Seven quantum particles joined as a network of 11 bonds: bounds from springs

Seven distinguishable particles of mass 1 move in the one-dimensional continuum at zero total momentum. They are bonded along 14, 15, 23, 24, 25, 34, 36, 37, 47, 56, 67, and H = Σpᵢ²/2mᵢ + Σ_bonds v(r), with ħ = 1. Bound the ground-state energy E for v = √r and v = r.

Bounds are rounded outwards (lower ones down, upper ones up), and the constants in their formulas in the safe direction. Percentages come from the printed numbers.

If the kinetic energy is at least Σap², with each p conjugate to its bond, then E is at least the sum of the lowest levels e(a) of ap² + v. The naive split divides each particle's 1/2m equally among its bonds. Any springs kr²/2 on the bonds give a split that wastes nothing: if their ground state has ⟨r²⟩ = (1/2)D on a bond, then a = kD²/2 and p = Σₗ⟨rₗ·r⟩pₗ/⟨r²⟩ (optimized Hall–Post). In the tables D, a and e are rounded down in turn, and sums count each bond of a row. For k = 1 the normal modes' z = ω² solve (z² − 6z + 7)(z² − 8z + 14)² = 0, and are 1.59, 2.59, 2.59, 4.41, 5.41, 5.41, so Σω = ΣD ≈ 11.23.
bonds | naive a | D | a
14 | 1/4 + 1/8 = 3/8 | 1.10706 | 0.61279
15 | 1/4 + 1/6 = 5/12 | 1.13042 | 0.63892
23 | 1/6 + 1/8 = 7/24 | 0.98915 | 0.48920
24 | 1/6 + 1/8 = 7/24 | 0.98372 | 0.48385
25 | 1/6 + 1/6 = 1/3 | 1.05707 | 0.55869
34 | 1/8 + 1/8 = 1/4 | 0.92123 | 0.42433
36 | 1/8 + 1/6 = 7/24 | 0.98372 | 0.48385
37 | 1/8 + 1/6 = 7/24 | 0.96089 | 0.46165
47 | 1/8 + 1/6 = 7/24 | 0.99458 | 0.49459
56 | 1/6 + 1/6 = 1/3 | 1.07337 | 0.57606
67 | 1/6 + 1/6 = 1/3 | 1.02881 | 0.52922

For v = √r, scaling gives e(a) ≥ 1.05961 a^(1/5). The best springs obey k ∝ 1/D^(3/4), solved by iteration (0.06 s) and rounded.
bond | naive e | e at k = 1 | tuned k | D | a | e
14 | 0.870 | 0.96074 | 0.83 | 1.20380 | 0.60139 | 0.95714
15 | 0.889 | 0.96880 | 0.81 | 1.24268 | 0.62542 | 0.96467
23 | 0.828 | 0.91842 | 0.94 | 1.02139 | 0.49032 | 0.91884
24 | 0.828 | 0.91640 | 0.94 | 1.02082 | 0.48977 | 0.91863
25 | 0.850 | 0.94314 | 0.87 | 1.12874 | 0.55421 | 0.94163
34 | 0.803 | 0.89266 | 1 | 0.94000 | 0.44180 | 0.89989
36 | 0.828 | 0.91640 | 0.94 | 1.02078 | 0.48973 | 0.91862
37 | 0.828 | 0.90783 | 0.97 | 0.98403 | 0.46963 | 0.91095
47 | 0.828 | 0.92043 | 0.94 | 1.02601 | 0.49476 | 0.92050
56 | 0.850 | 0.94894 | 0.86 | 1.14954 | 0.56822 | 0.94634
67 | 0.850 | 0.93298 | 0.9 | 1.07620 | 0.52119 | 0.93013
Summing over bonds gives E ≥ 9.252 (naive), 10.22674 (k = 1) and 10.22734 (tuned k). Parabolas α + 0.816 kr²/2 that touch v lie above it, so envelope theory gives Σα + (1/2)Σω ≤ 7.240 + 5.342 × √0.816, and E ≤ 12.066. A Gaussian with variances sD has ⟨H⟩ ≤ 1.3354/s + 9.2008 s^(1/4), so E ≤ 10.316 at s = 0.647. Write it as exp(−ρ²/4s). Any function of this hyperradius ρ sees at most −0.89027∇² + 6.0700 √ρ in 6 dimensions, the operator that reproduces those terms, so E ≤ 10.290.
Thus 10.22734 ≤ E ≤ 10.290. Relative to the best upper bound, the three splits fall short by 10%, 0.61% and 0.61%, and the envelope misses by 17%. Tuning the springs closes under 1% of the gap left at k = 1.

For v = r, scaling gives e(a) ≥ 1.01879 a^(1/3). The best springs obey k ∝ 1/√D, solved by iteration (0.06 s) and rounded.
bond | naive e | e at k = 1 | tuned k | D | a | e
14 | 0.7346 | 0.86534 | 0.9 | 1.16212 | 0.60773 | 0.86295
15 | 0.7609 | 0.87747 | 0.88 | 1.19664 | 0.63005 | 0.87339
23 | 0.6756 | 0.80274 | 0.96 | 1.00984 | 0.48949 | 0.80290
24 | 0.6756 | 0.79981 | 0.96 | 1.00709 | 0.48683 | 0.80145
25 | 0.7063 | 0.83908 | 0.92 | 1.10001 | 0.55661 | 0.83804
34 | 0.6417 | 0.76557 | 1 | 0.93320 | 0.43543 | 0.77218
36 | 0.6756 | 0.79981 | 0.96 | 1.00699 | 0.48673 | 0.80139
37 | 0.6756 | 0.78738 | 0.98 | 0.97565 | 0.46642 | 0.79009
47 | 0.6756 | 0.80568 | 0.96 | 1.01449 | 0.49401 | 0.80537
56 | 0.7063 | 0.84769 | 0.91 | 1.11992 | 0.57067 | 0.84504
67 | 0.7063 | 0.82406 | 0.94 | 1.05740 | 0.52550 | 0.82213
Summing over bonds gives E ≥ 7.6341 (naive), 9.01463 (k = 1) and 9.01493 (tuned k). Parabolas α + 1.66 kr²/2 that touch v lie above it, so envelope theory gives Σα + (1/2)Σω ≤ 3.5194 + 5.4452 × √1.66, and E ≤ 10.5351. A Gaussian with variances sD has ⟨H⟩ ≤ 1.3613/s + 9.0004 √s, so E ≤ 9.0628 at s = 0.451. Functions of its hyperradius see at most −0.90754∇² + 3.8301 ρ in 6 dimensions, so E ≤ 9.0478.
Thus 9.01493 ≤ E ≤ 9.0478. Relative to the best upper bound, the three splits fall short by 16%, 0.37% and 0.36%, and the envelope misses by 16%. Tuning the springs closes under 1% of the gap left at k = 1.